Ground-state bootstrap of three coupled Kerr oscillators with two-photon driving

Bosonic modes a, b and c have, with no cut-off on the number of quanta,
  H = a†²a² − a†a + b†²b² + b†b − 2(b†² + b²) + c†²c² − c†c + 0.5(c†² + c²) + 0.25(a†b†c + c†ab) − 2(a†c + c†a).
Bound its lowest eigenvalue E₀ on both sides.

Bounds, including derived ones, are rounded outwards (lower ones down, upper ones up). Widths and growth factors come from the printed numbers.

Means are taken in a ground state, averaged over (a, c) → (−a, −c) and complex conjugation, so they are real. The equations of motion are
  [a, H] = 2a†a² + 0.25b†c − a − 2c
  [b, H] = 2b†b² + 0.25a†c − 4b† + b
  [c, H] = 2c†c² + 0.25ab − 2a + c† − c
Stationarity, ⟨[O, H]⟩ = 0, gives
  O = b: 2⟨b†b²⟩ + 0.25⟨c†a⟩ − 3⟨b⟩ = 0
  O = a²: 4⟨a†a³⟩ + 0.5⟨b†ac⟩ − 4⟨ac⟩ = 0
  O = b²: 4⟨b†b³⟩ + 0.5⟨b†c†a⟩ + 4⟨b²⟩ − 8⟨b†b⟩ − 4 = 0
  O = c²: 4⟨c†c³⟩ + 0.5⟨abc⟩ − 4⟨ac⟩ + 2⟨c†c⟩ + 1 = 0
  O = c†ab: 2⟨a†c†a²b⟩ + 2⟨b†c†ab²⟩ − 2⟨c†²abc⟩ − 0.25⟨a†b†ab⟩ + 0.25⟨a†c†ac⟩ + 0.25⟨b†c†bc⟩ + 2⟨a†ab⟩ − ⟨abc⟩ + ⟨c†ab⟩ − 4⟨b†c†a⟩ − 2⟨c†bc⟩ + 0.25⟨c†c⟩ = 0
No operator lowers the ground energy, so ⟨O†[H, O]⟩ ≥ 0:
  O = a: −2⟨a†²a²⟩ − 0.25⟨c†ab⟩ + ⟨a†a⟩ + 2⟨c†a⟩ ≥ 0
  O = a†: 2⟨a†²a²⟩ + 0.25⟨c†ab⟩ + 3⟨a†a⟩ − 2⟨c†a⟩ − 1 ≥ 0
  O = b: −2⟨b†²b²⟩ − 0.25⟨c†ab⟩ + 4⟨b²⟩ − ⟨b†b⟩ ≥ 0
  O = b†: 2⟨b†²b²⟩ + 0.25⟨c†ab⟩ − 4⟨b²⟩ + 5⟨b†b⟩ + 1 ≥ 0
  O = a†a: −0.25⟨c†ab⟩ + 2⟨c†a⟩ ≥ 0
  O = a†b: 2⟨a†²b†a²b⟩ − 2⟨a†b†²ab²⟩ − 0.25⟨a†c†a²b⟩ + 0.25⟨b†c†ab²⟩ + 4⟨a†ab²⟩ + 2⟨a†b†ab⟩ − 2⟨b†c†ab⟩ − 2⟨b†²b²⟩ − 0.5⟨c†ab⟩ + 4⟨b²⟩ − 2⟨b†b⟩ ≥ 0

By themselves, squares O†O with O above degree 2 add nothing, since their leading terms can't cancel. They count in the rows that impose both ⟨O†O⟩ ≥ 0 and ⟨O†[H, O]⟩ ≥ 0. The table has the least and greatest ⟨H⟩ that the constraints allow, for all O up to a degree, from exactly checked semidefinite duals. The width between them is relative to 1.39, the best upper bound's gain over the best coherent state, whose energy is about −9.607.

constraints | free moments | lower | upper | width | seconds
squares only | 59 | −11.21 | none | — | 0.09
both, degree 2 | 111 | −11.17 | −3.03 | 5.9 | 0.4
both, degree 3 | 412 | −11.032 | −9.52 | 1.1 | 40

A trial state with 18 oscillator states a mode gives E₀ ≤ −10.992. With constraints left out at degree 3, each bound's distance from the opposite end of the best interval, [−11.032, −10.992], grows by the factor in brackets:

restriction | lower | upper
O above degree 2 only annihilates | −11.13 (×3.5) | −4.06 (×4.6)
O above degree 2 has at most one creation operator | −11.064 (×1.8) | −5.06 (×3.9)
no O above degree 2 mixes modes | −11.11 (×3.0) | −4.28 (×4.5)
⟨O†[H, O]⟩ ≥ 0 only to degree 2, stationarity kept | −11.049 (×1.4) | −5.42 (×3.7)
⟨O†O⟩ only to degree 2 | −11.11 (×3.0) | −7.49 (×2.3)

With ⟨H⟩ at most the trial state's energy, the constraints bound other means, beside uncertified values.

mean of | certified at degree 3 | an optimum with squares only
a†a | [1.98, 2.11] | 2.06
b†b | [1.613, 1.650] | 1.62
c†c | [2.19, 2.34] | 2.29
a†²a² | [2.73, 3.16] | 2.93
a†² + a² | [−2.62, −2.22] | −2.46
a†b†ab | [3.28, 3.55] | 3.43

The best coherent state, rounded to a = 1.3i, b = −1.3 and c = 1.4i, gives E₀ ≤ −9.589. The ratio ⟨a†²a²⟩/⟨a†a⟩² is in [0.61, 0.81], so the number distribution is narrower than Poisson's.